A Delsarte–Yudin test of the axes through an eigenspace embedding of the Gosset graph as a ground state of (1 − r²)³ on ℝP²⁰

N = 28 undirected axes in ℝ²¹ act as classical particles. Two at an angle θ have the distance r = sin θ. The energy E sums (1 − r²)³ over all 378 pairs, and E₀ is its minimum. The candidate is the axes through the vertices of the Gosset graph, which is distance-regular with intersection array {27, 10, 1; 1, 10, 27}, projected on the eigenspace −3 of its adjacency matrix and normalized.

Bounds are rounded outwards (lower ones down, upper ones up).

A vertex has 27, 27, 1 others at graph distances 1, 2, 3. The eigenvalue equation for the inner products t_i at distance i reads 27t₁ = −3, 1 + 16t₁ + 10t₂ = −3t₁, 10t₁ + 16t₂ + t₃ = −3t₂, so they are −1/9, 1/9, −1. Their squares sum to 8/3 over all vertices, which confirms the dimension 56/(8/3) = 21. Opposite points share an axis, so the counts at ± each inner product are added and halved.

With t = cos²θ, a pair has f(t) = t³. The zonal polynomials of ℝP²⁰ are P₁ = (21t − 1)/20, P₂ = (575t² − 138t + 3)/440, P₃ = (1305t³ − 675t² + 75t − 1)/704, … Decimals are calculated from unrounded values, and then rounded.
t | partners n | f | P₁ | P₂ | P₃
1/81 | 27 | 1/531441 | −1/27 | 227/72171 | −161/649539
So E/N = ½ Σ n f = 1/39366. The candidate's structure factors S_k = 1 + Σ n P_k are S₁ = 0, S₂ = 2900/2673, S₃ = 23896/24057, so it's a 1-design. Any configuration's S_k are sums of squares, and for h = Σ c_k P_k,
2E/N = 28c₀ − h(1) + Σ n (f − h) + Σ_(k≥1) c_k S_k.
A bound needs h ≤ f and c₁, c₂, … ≥ 0.

Equality needs h to touch f at the candidate's value of t, tangentially. That takes degree 1, which the design's strength covers. At t = 1/81, f = 1/531441 and f′ = 1/2187, so the tangent is h = 67/3720087 + (20/45927) P₁. The slack f − h = (1/81)(t − 1/81)²(2 + 81t) is nonnegative on [0, 1).

Hence E₀/N ≥ (28c₀ − h(1))/2 = (28 × 67/3720087 − 241/531441)/2. Both slack sums vanish exactly on the candidate, so it is a ground state, and 0.0000254026 ≤ E₀/N ≤ 0.0000254027. Newton's products have no negative coefficient on P₁, P₂, …, so the proof works for every f with nonnegative derivatives: the candidate is universally optimal in Cohn and Kumar's sense.